Density-matrix bounds for H₂SiN as the Si–N bond stretches, (5e, 5o)

The model geometry is planar C2v, with these bond lengths in Å: Si–N 1.65; each Si–H 1.49. Angle: H1–Si–H2 115°. From there Si–N is set to r = 1.4, 1.65, 2, 2.4, 2.8, 3.3 and 4.1 Å, the pieces moving rigidly. At each point H is the Coulomb Hamiltonian of 5 electrons in the 5 natural orbitals of a ²B₂ CASSCF/cc-pVDZ solution, with 9 inner orbitals (6 a₁, 1 b₁, 2 b₂) kept full. This finite model is defined by its integrals in double precision, and its lower bounds say nothing about the continuum.

Orbitals at 1.65 Å (C2v labels; main atomic weights):
1 (a₁): σ(Si–N); N 2p 66%, Si 3p 18%
2 (b₁): π(Si–N); N 2p 61%, Si 3p 38%
3 (b₂): N 2p
4 (b₁): π*(Si–N); Si 3p 59%, N 2p 38%
5 (a₁): σ*(Si–N); Si 3s 30%, Si 3p 24%, N 2p 23%

E(r) is H's lowest doublet eigenvalue, in millihartree (mEh) from −344.432 hartree. The correlation energy will mean its depth below Φ, the high-spin determinant of these orbitals with most weight in that state. How do the lower bounds hold up along this path, and what do they prove about its shape?

Energy bounds are rounded outwards (lower ones down, upper ones up). The gaps and percentages that follow come from the printed numbers, and are rounded up where marked ≤.

⟨H⟩ is linear in the one- and two-electron density matrices (the moments), so its minimum under conditions that every state obeys is a lower bound, here certified in interval arithmetic. The minimizing moments are called the optimum. With annihilators a, occupations n = a†a and their total N, ⟨B†B⟩ ≥ 0 for any linear combination B of monomials aa (D), a†a† (Q) or a†a (G). For aaa (T1) or a†aa (T2), the three-electron terms cancel in ⟨B†B + BB†⟩ ≥ 0. With S_z = S = 1/2, the sum rules are ⟨X(N↑ − 3)⟩ = ⟨X(N↓ − 2)⟩ = ⟨XS₊⟩ = 0 for X = 1 or a†a.

Full CI gives the trial state Ψ (²B₂), which is numerically exact, so the gaps below are the lower bounds' own slack.
r | natural occupations | weight of Φ | correlation energy | E ≤
1.4 Å | 1.98 1.95 1.00 0.05 0.02 | 0.96 | 51.3 | 9.884
1.65 Å | 1.97 1.90 1.00 0.10 0.03 | 0.93 | 71.2 | −70.844
2 Å | 1.92 1.74 1.00 0.26 0.08 | 0.80 | 113 | −43.669
2.4 Å | 1.76 1.44 1.00 0.56 0.24 | 0.55 | 182 | 3.210
2.8 Å | 1.49 1.20 1.00 0.80 0.51 | 0.33 | 266 | 24.865
3.3 Å | 1.25 1.07 1.00 0.93 0.75 | 0.20 | 358 | 31.865
4.1 Å | 1.08 1.02 1.00 0.98 0.92 | 0.14 | 450 | 33.656
At 2.4 Å, 2.8 Å, 3.3 Å and 4.1 Å, Φ is a poor reference. It may lie well above the Hartree–Fock determinant, which would make the relative gaps there look smaller.

Lower bounds, with each gap as a share of the correlation energy:
r | DQ | DQG | DQG+T1 | DQG+T1+T2
1.4 Å | −94.0 (203%) | 8.628 (2.4%) | 9.444 (0.86%) | 9.846 (0.074%)
1.65 Å | −219.0 (208%) | −73.39 (3.6%) | −71.773 (1.3%) | −71.010 (0.23%)
2 Å | −287 (215%) | −49.69 (5.3%) | −45.68 (1.8%) | −44.266 (0.53%)
2.4 Å | −354 (196%) | −3.50 (3.7%) | 1.476 (0.95%) | 2.638 (0.31%)
2.8 Å | −422 (168%) | 20.75 (1.5%) | 24.309 (0.21%) | 24.656 (0.079%)
3.3 Å | −487 (145%) | 30.455 (0.39%) | 31.818 (0.013%) | 31.847 (0.0050%)
4.1 Å | −554 (131%) | 33.503 (0.034%) | 33.654 (≤ 0.00045%) | 33.655 (≤ 0.00023%)
mean seconds | 0.05 | 0.1 | 0.2 | 0.5

Next is the DQG optimum, uncertified. An eigenvalue is the least value of a condition's mean square over B with coefficients of norm 1 (– if above −10⁻⁵).
r | DQG gap | largest difference from Ψ's occupations | T1 eigenvalue | T2 eigenvalue | gap closed by T1
1.4 Å | 1.256 | 0.0031 | −0.0019 | −0.0030 | 65%
1.65 Å | 2.546 | 0.0088 | −0.0038 | −0.0055 | 64%
2 Å | 6.021 | 0.013 | −0.010 | −0.017 | 67%
2.4 Å | 6.71 | 0.049 | −0.022 | −0.032 | 74%
2.8 Å | 4.115 | 0.036 | −0.039 | −0.060 | 86%
3.3 Å | 1.410 | 0.035 | −0.037 | −0.059 | 97%
4.1 Å | 0.153 | 0.013 | −0.049 | −0.090 | 99%

At 1.65 Å, Ψ has the leading weights |22100⟩ 0.926, |20120⟩ 0.036, |11111⟩ 0.016 (digits are occupations of that point's natural orbitals, in order). The DQG optimum violates T2, for example on orbitals 1 [σ(Si–N)], 3 [N 2p] and 5 [σ*(Si–N)]. Take B₁ = a†₃↓a₅↓a₅↑ and B₂ = a†₃↑a₅↑a₁↑ (braces are anticommutators).
rounded mean of | Ψ | DQG
{B₁†, B₁} = (1−n₃↓)n₅↑n₅↓ + n₃↓(1−n₅↑)(1−n₅↓) = n₃↓ − n₃↓n₅↑ − n₃↓n₅↓ + n₅↑n₅↓ | 0.0158 | 0.0158
{B₂†, B₂} = n₁↑(1−n₃↑)n₅↑ + (1−n₁↑)n₃↑(1−n₅↑) | 0.0024 | 0.0013
{B₁†, B₂} = −[n₅↑ + (1−n₅↑)]a†₃↑a†₅↓a₃↓a₁↑ = −a†₃↑a†₅↓a₃↓a₁↑ | 0.0058 | 0.0074
In the last column the cross term's size exceeds the Cauchy–Schwarz limit √(0.0158×0.0013) = 0.0045. For B = B₁ − 2B₂, ⟨B†B + BB†⟩ = 0.0158 + 4×0.0013 − 4×0.0074 = −0.0086, against 0.0022 in Ψ. Alone, this 2×2 block gives E ≥ −73.31, closing 3.1% of the gap.

That optimum also violates T1, for example on orbitals 1 [σ(Si–N)], 3 [N 2p] and 5 [σ*(Si–N)]. Take B₁ = a₃↓a₁↓a₁↑ and B₂ = a₅↓a₃↑a₁↓.
rounded mean of | Ψ | DQG
{B₁†, B₁} = n₁↑n₁↓n₃↓ + (1−n₁↑)(1−n₁↓)(1−n₃↓) = 1 − n₁↑ − n₁↓ − n₃↓ + n₁↑n₁↓ + n₁↑n₃↓ + n₁↓n₃↓ | 0.0155 | 0.0145
{B₂†, B₂} = n₁↓n₃↑n₅↓ + (1−n₁↓)(1−n₃↑)(1−n₅↓) | 0.0027 | 0.0014
{B₁†, B₂} = −[n₁↓ + (1−n₁↓)]a†₁↑a†₃↓a₅↓a₃↑ = −a†₁↑a†₃↓a₅↓a₃↑ | 0.0058 | 0.0074
In the last column the cross term's size exceeds the Cauchy–Schwarz limit √(0.0145×0.0014) = 0.0045. For B = B₁ − 2B₂, ⟨B†B + BB†⟩ = 0.0145 + 4×0.0014 − 4×0.0074 = −0.0095, against 0.0031 in Ψ. Alone, this 2×2 block gives E ≥ −73.32, closing 2.7% of the gap.

At 2.4 Å, where the DQG gap is largest in mEh, Ψ has the leading weights |22100⟩ 0.553, |20120⟩ 0.146, |21110⟩ 0.130. The DQG optimum violates T1, for example on orbitals 1 [σ(Si–N)], 2 [π(Si–N)], 4 [π*(Si–N)] and 5 [σ*(Si–N)]. Take B₁ = a₄↓a₄↑a₂↓ and B₂ = a₅↓a₄↓a₁↑.
rounded mean of | Ψ | DQG
{B₁†, B₁} = n₂↓n₄↑n₄↓ + (1−n₂↓)(1−n₄↑)(1−n₄↓) = 1 − n₂↓ − n₄↑ − n₄↓ + n₂↓n₄↑ + n₂↓n₄↓ + n₄↑n₄↓ | 0.001 | 0.000
{B₂†, B₂} = n₁↑n₄↓n₅↓ + (1−n₁↑)(1−n₄↓)(1−n₅↓) | 0.004 | −0.001
{B₁†, B₂} = −[n₄↓ + (1−n₄↓)]a†₂↓a†₄↑a₅↓a₁↑ = −a†₂↓a†₄↑a₅↓a₁↑ | 0.001 | −0.011
The last column's −0.001 for B₂ is already impossible, and the cross term makes it worse. For B = B₁ + B₂, ⟨B†B + BB†⟩ = 0.000 − 0.001 − 2×0.011 = −0.023, against 0.007 in Ψ. Alone, this 2×2 block gives E ≥ −3.29, closing 3.1% of the gap.

That optimum also violates T2, for example on orbitals 1 [σ(Si–N)], 3 [N 2p] and 5 [σ*(Si–N)]. Take B₁ = a†₃↓a₅↓a₅↑ and B₂ = a†₃↑a₅↑a₁↑.
rounded mean of | Ψ | DQG
{B₁†, B₁} = (1−n₃↓)n₅↑n₅↓ + n₃↓(1−n₅↑)(1−n₅↓) = n₃↓ − n₃↓n₅↑ − n₃↓n₅↓ + n₅↑n₅↓ | 0.151 | 0.145
{B₂†, B₂} = n₁↑(1−n₃↑)n₅↑ + (1−n₁↑)n₃↑(1−n₅↑) | 0.044 | 0.020
{B₁†, B₂} = −[n₅↑ + (1−n₅↑)]a†₃↑a†₅↓a₃↓a₁↑ = −a†₃↑a†₅↓a₃↓a₁↑ | 0.078 | 0.069
In the last column the cross term's size exceeds the Cauchy–Schwarz limit √(0.145×0.020) = 0.054. For B = B₁ − 2B₂, ⟨B†B + BB†⟩ = 0.145 + 4×0.020 − 4×0.069 = −0.051, against 0.015 in Ψ. Alone, this 2×2 block gives E ≥ −3.32, closing 2.7% of the gap.

At 4.1 Å, Ψ has the leading weights |11111⟩ 0.165, |22100⟩ 0.145, |20120⟩ 0.137. The DQG optimum violates T1, for example on orbitals 1 [σ(Si–N)], 2 [π(Si–N)], 4 [π*(Si–N)] and 5 [σ*(Si–N)]. Take B₁ = a₄↓a₁↓a₁↑ and B₂ = a₅↑a₂↓a₁↓.
rounded mean of | Ψ | DQG
{B₁†, B₁} = n₁↑n₁↓n₄↓ + (1−n₁↑)(1−n₁↓)(1−n₄↓) = 1 − n₁↑ − n₁↓ − n₄↓ + n₁↑n₁↓ + n₁↑n₄↓ + n₁↓n₄↓ | 0.327 | 0.415
{B₂†, B₂} = n₁↓n₂↓n₅↑ + (1−n₁↓)(1−n₂↓)(1−n₅↑) | 0.054 | 0.012
{B₁†, B₂} = −[n₁↓ + (1−n₁↓)]a†₁↑a†₄↓a₅↑a₂↓ = −a†₁↑a†₄↓a₅↑a₂↓ | −0.110 | −0.121
In the last column the cross term's size exceeds the Cauchy–Schwarz limit √(0.415×0.012) = 0.071. For B = B₁ + 3B₂, ⟨B†B + BB†⟩ = 0.415 + 9×0.012 − 6×0.121 = −0.203, against 0.153 in Ψ. Alone, this 2×2 block gains next to nothing.

One point's lower bound and another's upper bound enclose E(4.1 Å) − E(1.65 Å), which the trial energies put at 104.5.
conditions | at least | at most | width over that
DQG | 33.503 − (−70.844) = 104.347 | 33.656 − (−73.39) = 107.046 | 2.6%
DQG+T1 | 33.654 − (−70.844) = 104.498 | 33.656 − (−71.773) = 105.429 | 0.89%
DQG+T1+T2 | 33.655 − (−70.844) = 104.499 | 33.656 − (−71.010) = 104.666 | 0.16%
DQG proves that 1.65 Å is the lowest of these points in this orbital space, whereas DQ cannot rule out 1.4 Å, 2 Å, 2.4 Å, 2.8 Å, 3.3 Å or 4.1 Å.